Ground-state bootstrap of a Fermi–Pasta–Ulam–Tsingou chain with fixed ends

On the whole of ℝ⁴, with ħ = 1, H = ½(p_x² + p_y² + p_z² + p_w²) + V and
  V = 0.5[x³ + (y − x)³ + (z − y)³ + (w − z)³ − w³] + 0.25[x⁴ + (y − x)⁴ + (z − y)⁴ + (w − z)⁴ + w⁴].
Bound the ground energy E₀ on both sides.

Bounds, including derived ones, are rounded outwards (lower ones down, upper ones up). Widths, growth factors and percentages come from the printed numbers.

Expanded, V = 0.5x⁴ − x³y + 1.5x²y² − xy³ + 0.5y⁴ − y³z + 1.5y²z² − yz³ + 0.5z⁴ − z³w + 1.5z²w² − zw³ + 0.5w⁴ + 1.5x²y − 1.5xy² + 1.5y²z − 1.5yz² + 1.5z²w − 1.5zw². The ground state is invariant under (x, y, z, w) → (−w, −z, −y, −x). The partial derivatives of V are
  V_x = 2x³ − 3x²y + 3xy² − y³ + 3xy − 1.5y²
  V_y = −x³ + 3x²y − 3xy² + 2y³ − 3y²z + 3yz² − z³ + 1.5x² − 3xy + 3yz − 1.5z²
  V_z = −y³ + 3y²z − 3yz² + 2z³ − 3z²w + 3zw² − w³ + 1.5y² − 3yz + 3zw − 1.5w²
  V_w = −z³ + 3z²w − 3zw² + 2w³ + 1.5z² − 3zw
Stationarity, ⟨[H, O]⟩ = 0, gives
  O = xp_x: ⟨p_x²⟩ = 2⟨x⁴⟩ − 3⟨x³y⟩ + 3⟨x²y²⟩ − ⟨xy³⟩ + 3⟨x²y⟩ − 1.5⟨xy²⟩
  O = yp_y: ⟨p_y²⟩ = −⟨x³y⟩ + 3⟨x²y²⟩ − 3⟨xy³⟩ + 2⟨y⁴⟩ − 3⟨y³z⟩ + 3⟨y²z²⟩ − ⟨yz³⟩ + 1.5⟨x²y⟩ − 3⟨xy²⟩ + 3⟨y²z⟩ − 1.5⟨yz²⟩
  O = p_x: 2⟨x³⟩ − 3⟨x²y⟩ + 3⟨xy²⟩ − ⟨y³⟩ + 3⟨xy⟩ − 1.5⟨y²⟩ = 0
  O = p_y: −⟨x³⟩ + 3⟨x²y⟩ − 3⟨xy²⟩ + 2⟨y³⟩ − 3⟨y²z⟩ + 3⟨yz²⟩ − ⟨z³⟩ + 1.5⟨x²⟩ − 3⟨xy⟩ + 3⟨yz⟩ − 1.5⟨z²⟩ = 0
  O = xp_y − yp_x: −⟨x⁴⟩ + ⟨x³y⟩ − ⟨xy³⟩ − 3⟨xy²z⟩ + 3⟨xyz²⟩ − ⟨xz³⟩ + ⟨y⁴⟩ + 1.5⟨x³⟩ − 3⟨x²y⟩ − 3⟨xy²⟩ + 3⟨xyz⟩ − 1.5⟨xz²⟩ + 1.5⟨y³⟩ = 0
  O = xp_z − zp_x: −2⟨x³z⟩ + 3⟨x²yz⟩ − ⟨xy³⟩ − 3⟨xyz²⟩ + 2⟨xz³⟩ − 3⟨xz²w⟩ + 3⟨xzw²⟩ − ⟨xw³⟩ + ⟨y³z⟩ + 1.5⟨xy²⟩ − 6⟨xyz⟩ + 3⟨xzw⟩ − 1.5⟨xw²⟩ + 1.5⟨y²z⟩ = 0
So E₀ = ⟨ε⟩, with ε = 1.5x⁴ − 3x³y + 4.5x²y² − 3xy³ + 1.5y⁴ − 3y³z + 4.5y²z² − 3yz³ + 1.5z⁴ − 3z³w + 4.5z²w² − 3zw³ + 1.5w⁴ + 3.75x²y − 3.75xy² + 3.75y²z − 3.75yz² + 3.75z²w − 3.75zw².

Every state has ⟨O†O⟩ ≥ 0, and the ground state also has ⟨O†[H, O]⟩ ≥ 0, as O cannot lower its energy. For O = ∂_x + W, with a polynomial W, these are ⟨P⟩ ≥ 0 and ⟨N⟩ ≥ 0, where
  P = xV_x + W² − W_x, N = ½V_xx − 2WV_x + 0.5|∇W|², and likewise in the other variables.

From above:
  O = ∂_x + 2.7x: N₁ = −10.8x⁴ + 16.2x³y − 16.2x²y² + 5.4xy³ − 16.2x²y + 8.1xy² + 3x² − 3xy + 1.5y² + 1.5y + 3.645
  O = ∂_y + 2.9y: N₂ = 5.8x³y − 17.4x²y² + 17.4xy³ − 11.6y⁴ + 17.4y³z − 17.4y²z² + 5.8yz³ − 8.7x²y + 17.4xy² − 17.4y²z + 8.7yz² + 1.5x² − 3xy + 3y² − 3yz + 1.5z² − 1.5x + 1.5z + 4.205
  O = ∂_z + 2.9z: N₃ = 5.8y³z − 17.4y²z² + 17.4yz³ − 11.6z⁴ + 17.4z³w − 17.4z²w² + 5.8zw³ − 8.7y²z + 17.4yz² − 17.4z²w + 8.7zw² + 1.5y² − 3yz + 3z² − 3zw + 1.5w² − 1.5y + 1.5w + 4.205
  O = ∂_w + 2.7w: N₄ = 5.4z³w − 16.2z²w² + 16.2zw³ − 10.8w⁴ − 8.1z²w + 16.2zw² + 1.5z² − 3zw + 3w² − 1.5z + 3.645
  −ε − 0.17N₁ − 0.16N₂ − 0.16N₃ − 0.17N₄ − 0.09V_x − 0.03V_y + 0.03V_z + 0.09V_w = 0.336x⁴ − 0.682x³y + 1.038x²y² − 0.702xy³ + 0.356y⁴ − 0.712y³z + 1.068y²z² − 0.712yz³ + 0.356z⁴ − 0.702z³w + 1.038z²w² − 0.682zw³ + 0.336w⁴ − 0.15x³ + 0.576x²y − 0.591xy² + 0.606y²z − 0.606yz² + 0.591z²w − 0.576zw² + 0.15w³ − 0.795x² + 0.81xy − 0.795y² + 0.78yz − 0.795z² + 0.81zw − 0.795w² + 0.24x − 0.015y + 0.015z − 0.24w − 2.5849
This is −4.1 plus a sum of squares, whose exact Gram matrix has size 12.
Hence E₀ ≤ 4.1.

Give weight 1 to x, y, z and w and weight 2 to each momentum. Both conditions, for all O up to a total weight, and stationarity, for products of two such O, form a semidefinite program in the moments. Its least and greatest ⟨H⟩ bound E₀, and its duals are checked exactly. The width between the bounds is relative to the zero-point energy, E₀ − min V ≈ 2.51.

constraints | free moments | lower | upper | width | seconds
⟨V⟩ with position moments only | 37 | −0.3126 | none | — | 0.06
weight 2, without ⟨O†[H, O]⟩ ≥ 0 | 33 | 1.57 | none | — | 0.1
weight 2 (19 operators) | 53 | 1.57 | 3.54 | 0.78 | 0.2
weight 3 (55 operators) | 205 | 2.171 | 2.34 | 0.067 | 5

Trial states give E₀ ≤ 2.50 (Hartree product) and E₀ ≤ 2.197 (15 oscillator states a variable). The bootstrap's upper bound passes the first at weight 3.

With constraints left out at weight 3, each bound's distance from the opposite end of the best interval, [2.171, 2.197], grows by the factor in brackets:

restriction | lower | upper
no O above weight 2 mixes variables | 1.93 (×10) | 2.95 (×4.6)
no O above weight 2 mixes three variables | 2.170 (×1.0) | 2.34 (×1.0)
⟨O†O⟩ only to weight 2 | 1.57 (×24) | 3.44 (×7.5)
no O of weight 3 acts on x or w | 1.81 (×15) | 3.29 (×6.6)
no O of weight 3 acts on y or z | 1.72 (×18) | 3.24 (×6.3)

The same constraints bound other means. The further columns are uncertified.

mean of | certified at weight 3 | a loose optimum at weight 2, without ⟨O†[H, O]⟩ ≥ 0 | Hartree product state
x | [0.059, 0.131] | 0.19 | 0.21
y | [0.004, 0.060] | 0.068 | 0.068
x² | [0.390, 0.466] | 0.47 | 0.34
y² | [0.45, 0.56] | 0.65 | 0.31
xy | [0.136, 0.211] | 0.14 | 0.014
yw | [0.055, 0.124] | 0.049 | −0.014
x⁴ | [0.43, 0.62] | 0.29 | 0.31
p_x² | [0.762, 0.836] | 0.63 | 0.86

O = 0.67x + y + z + 0.67w − 0.15x² − 0.05xy − 0.01xz + 0.01yw + 0.05zw + 0.15w² has zero mean, ⟨O[H, O]⟩ ≤ 1.4659 and ⟨O²⟩ ≥ 2.1927, so E₁ − E₀ ≤ 0.669 (diagonalization gives 0.611). The variance of y is at least 0.446, so the dipole sum rule makes its polarizability at least 4 × 0.446² ≥ 0.795. A Gaussian with variances 0.29, 0.3, 0.3 and 0.29, centred at (0.2, 0.07, −0.07, −0.2), gives E₀ ≤ 2.520, above the best upper bound by 13% of the zero-point energy.